A ring of 24 squares around 1/6 of a flux quantum

· · · A B C ·
· D E F G H I
· J K ○ L · ·
· M ○ ○ N · ·
O P ○ ○ Q · ·
R S T U V · ·
W · · · X · ·

A flux f = 1/6 threads the hole ○, and the lettered unit squares are field-free, with Neumann walls. Bound the lowest eigenvalue λ₁ of the continuum magnetic Laplacian.

Bounds, including those on the difference between two levels, are rounded outwards (lower ones down, upper ones up). Gaps and that difference come from the printed bounds.

For an upper bound, let ψ have constant modulus, and let its phase change only across the strips from the hole to the outside: L, M, N, Q, T and U of length 1; AF, EK, JK and OP of length 2. They cross at right angles in K, and add like resistors, to Σ1/length = 8, so λ₁ ≤ (π/3)²/(24×8) ≤ 0.00572.

From below, split ψ into its means on the squares and a remainder, which costs at least π². That gives 1/λ₁ ≤ 1/a + 1/π², where a is the lowest level of the squares' graph Laplacian, with the phase π/3 on ST. Less 0.00363, that matrix has these Gaussian pivots:

square | neighbours | diagonal | pivot
A | B F | 1.99637 | 1.996
B | A C G | 2.99637 | 2.495
C | B H | 1.99637 | 1.596
D | E J | 1.99637 | 1.996
E | D F K | 2.99637 | 2.495
F | A E G | 2.99637 | 1.969
G | B F H L | 3.99637 | 2.700
H | C G I | 2.99637 | 1.705
I | H | 0.99637 | 0.410
J | D K M | 2.99637 | 2.360
K | E J | 1.99637 | 0.774
L | G N | 1.99637 | 1.192
M | J P | 1.99637 | 1.158
N | L Q | 1.99637 | 1.128
O | P R | 1.99637 | 1.996
P | M O S | 2.99637 | 1.610
Q | N V | 1.99637 | 1.098
R | O S W | 2.99637 | 2.338
S | P R T | 2.99637 | 1.629
T | S U | 1.99637 | 1.382
U | T V | 1.99637 | 1.273
V | Q U X | 2.99637 | 1.252
W | R | 0.99637 | 0.192
X | V | 0.99637 | 0.00019

All 24 are positive, so a > 0.00363 and λ₁ ≥ 0.00362. On Crouzeix–Raviart triangles of diameter h:

h | edges | Liu's bound | linear Ritz | gap/Ritz | time
1 | 164 | 0.00392 | 0.00474 | 17% | 10 ms
1/2 | 616 | 0.00413 | 0.00447 | 7.6% | 30 ms
1/4 | 2384 | 0.00422 | 0.00436 | 3.2% | 60 ms
1/8 | 9376 | 0.004265 | 0.004317 | 1.2% | 0.2 s

Given Liu's bound on a higher level, Lehmann–Goerisch with quartic elements encloses two.

f | graph bound | given | λ₁ | λ₂ | strips' bound
1/16 | 0.000513 | λ₃ ≥ 0.187 | 0.0006069 to 0.0006070 | 0.1077 to 0.1078 | π²/12288 ≤ 0.000804
1/8 | 0.00204 | λ₃ ≥ 0.194 | 0.002420 to 0.002421 | 0.1007 to 0.1009 | π²/3072 ≤ 0.00322
1/6 | 0.00362 | λ₃ ≥ 0.2 | 0.004290 to 0.004291 | 0.09465 to 0.09467 | π²/1728 ≤ 0.00572
1/4 | 0.00810 | λ₃ ≥ 0.213 | 0.009559 to 0.009560 | 0.08080 to 0.08082 | π²/768 ≤ 0.0129
3/8 | 0.0176 | λ₃ ≥ 0.23 | 0.02083 to 0.02084 | 0.05989 to 0.05990 | 3π²/1024 ≤ 0.0290
7/16 | 0.0232 | λ₃ ≥ 0.235 | 0.02719 to 0.02721 | 0.05095 to 0.05096 | 49π²/12288 ≤ 0.0394
1/2 | 0.0267 | λ₃ ≥ 0.237 | 0.03092 to 0.03094 | 0.04635 to 0.04636 | π²/192 ≤ 0.0515

At f = 1/2 they avoid crossing by 0.0154 to 0.0155, and the lower quartic state has these probabilities, in percent and uncertified:

   ·    ·    ·  6.9  7.0  7.1    ·
   ·  6.4  6.6  6.6  6.3  6.9  7.3
   ·  5.8  6.3    ○  4.3    ·    ·
   ·  4.5    ○    ○  2.2    ·    ·
 3.1  3.1    ○    ○  0.7    ·    ·
 2.8  2.2  0.9  0.1  0.1    ·    ·
 2.8    ·    ·    · <0.1    ·    ·